Bounds on the spin states of a dimer of σ-bonded four-orbital ions with 10 electrons

The cluster has eight orbitals and 10 electrons, with model parameters in eV:
- ion A: orbitals σ, a, b and c at ε = 0, with σ raised by 0.3; U = 5, J = 0.8
- ion B: orbitals σ, a, b and c at ε = −1, with σ raised by 0.3; U = 5, J = 0.8
Each atom has Σ εᵢnᵢ + U Σ nᵢ↑nᵢ↓, plus Kanamori's (U − 5J/2)nᵢnⱼ − 2J Sᵢ·Sⱼ + J(c†ᵢ↑c†ᵢ↓cⱼ↓cⱼ↑ + h.c.) for each pair of its orbitals. The hopping −t Σσ (c†ᵢσ cⱼσ + h.c.) has t = 1.4 for A(σ)–B(σ).

E(S) is this finite model's lowest energy with total spin S, measured from 57.2 eV, the rounded minimum without hopping. Which spin is lowest, and how much of the Hilbert space does a proof need?

Bounds are rounded outwards (lower ones down, upper ones up, after a tiny safety margin that can shift even round values). Differences and percentages come from the printed numbers, and those marked ≤ are rounded up.

Write n(s) for an atom with n electrons and spin s. The atomic multiplets used below are
- A: 4(2) at 15.9; 4(1) at 19.046 and 20.754; 4(0) at 20.646 and 22.354; 5(3/2) at 31.1 and 31.4; 5(1/2) at 33.5; 6(1) at 49.2; 6(0) at 50.8
- B: 4(1) at 15.046 and 16.754; 4(0) at 16.646 and 18.354; 5(3/2) at 26.1; 5(1/2) at 28.5; 6(1) at 43.2; 6(0) at 44.8

Sort the states of spin S into classes by the multiplet on each atom. If a state's parts have lengths xₖ, then ⟨H⟩ ≥ Σ fₖxₖ² − 2Σ τₖₗxₖxₗ, where fₖ is class k's atomic energy and τₖₗ, for l < k, is the norm of the hopping between two classes. So this comparison matrix's lowest eigenvalue bounds E(S) from below. H also conserves the parity of the electron count in each of {A(σ), B(σ)}, A(a), A(b), A(c), B(a), B(b) and B(c), so each parity sector can have its own matrix, and E(S) is at least the least of their bounds. Numerically a lowest state lies in (even, odd, even, odd, odd, odd, even) for S = 0 and (odd, odd, odd, odd, odd, even, odd) for S = 3. There the matrix has 10 classes for S = 0 and two classes for S = 3.

class | A B | f | τ to earlier rows, S = 0 | τ to earlier rows, S = 3 | x² at the bound, S = 0 | true weight
1 | 5(3/2) 5(3/2) | 0 | – | no such state | 0.879 | 0.885
2 | 5(3/2) 5(3/2) | 0.3 | no such state | – | – | –
3 | 4(2) 6(1) | 1.9 | no such state | 1.40 to 2 | – | –
4 | 5(1/2) 5(1/2) | 4.8 | – | no such state | 0.012 | 0.009
5 | 4(1) 6(1) | 5.046 | 1.33 to 1, 0.940 to 4 | no such state | 0.053 | 0.053
6 | 4(1) 6(1) | 6.754 | 0.921 to 1, 0.651 to 4 | no such state | 0.015 | 0.015
7 | 6(1) 4(1) | 7.046 | 1.33 to 1, 0.940 to 4 | no such state | 0.030 | 0.029
8 | 4(0) 6(0) | 8.246 | 1.63 to 4 | no such state | 0.0004 | <10⁻⁵
9 | 6(1) 4(1) | 8.754 | 0.921 to 1, 0.651 to 4 | no such state | 0.010 | 0.009
10 | 4(0) 6(0) | 9.954 | 1.13 to 4 | no such state | 0.0001 | <10⁻⁵
11 | 6(0) 4(0) | 10.246 | 1.63 to 4 | no such state | 0.0003 | <10⁻⁵
12 | 6(0) 4(0) | 11.954 | 1.13 to 4 | no such state | 0.00009 | <10⁻⁵

With their entries unrounded, the matrices' lowest eigenvalues are at least −0.7887 and −0.5125. Next, keep all states below a cut in f. Alone they give an upper bound. Keeping their coupling to the rest, whose own block is replaced by floors from its comparison matrix, gives a lower bound. For S = 0 the cuts keep 16, 16, 326 and 792 of 1176 states. The last row is a verified diagonalization, and the others took 23 s in all.

method | E(0) | E(1) | E(2) | E(3)
classes by charge alone | ≥ −1.194 | ≥ −1.936 | ≥ −1.935 | ≥ −1.132
classes by multiplet | ≥ −0.789 | ≥ −0.741 | ≥ −0.514 | ≥ −0.513
classes by multiplet and parity | ≥ −0.789 | ≥ −0.741 | ≥ −0.514 | ≥ −0.513
cut at 1 eV | [−0.789, 0.001] | [−0.741, 0.001] | [−0.514, 0.001] | [−0.513, 0.001]
cut at 3 eV | [−0.789, 0.001] | [−0.741, 0.001] | [−0.514, −0.241] | [−0.513, −0.512]
cut at 6 eV | [−0.782, −0.338] | [−0.703, −0.293] | [−0.514, −0.343] | [−0.513, −0.512]
cut at 10 eV | [−0.782, −0.781] | [−0.703, −0.702] | [−0.514, −0.513] | [−0.513, −0.512]
all states | [−0.7811, −0.7810] | [−0.7025, −0.7024] | [−0.5135, −0.5134] | [−0.5125, −0.5124]

For S = 0 the multiplet bound in the sector shown misses the last row's upper end by 0.0077 eV, or 0.99% of |E(0)|, which measures the gain from hopping. Making the true state's couplings between classes all negative changes nothing, so the slack comes from its parts not attaining the norms and floors. The ground state is a singlet, and the triplet is 78.5 to 78.7 meV higher. Given its upper bound, the rows down to classes by multiplet already exclude the other spins shown. Successive intervals from S = 0 are in the ratio 1 : 2.40 : 0.01, where a Heisenberg coupling gives 1 : 2 : 3 and pure double exchange gives equal ones.

With every hopping scaled, the bound by multiplet and parity and a numerical eigenvector give these brackets.

factor | E(0) | E(1) | E(2) | E(3) | width/|E(0)|
0.25 | [−0.05128, −0.05127] | [−0.04303, −0.04300] | [−0.02616, −0.02615] | [−0.00001, 0.00001] | ≤0.02%
0.5 | [−0.20332, −0.20315] | [−0.17425, −0.17352] | [−0.10990, −0.10989] | [−0.00001, 0.00001] | 0.084%
1.5 | [−1.701, −1.647] | [−1.819, −1.546] | [−1.360, −1.301] | [−1.14723, −1.14722] | 3.3%
2 | [−2.873, −2.702] | [−3.338, −2.603] | [−2.396, −2.371] | [−1.81205, −1.81204] | 6.3%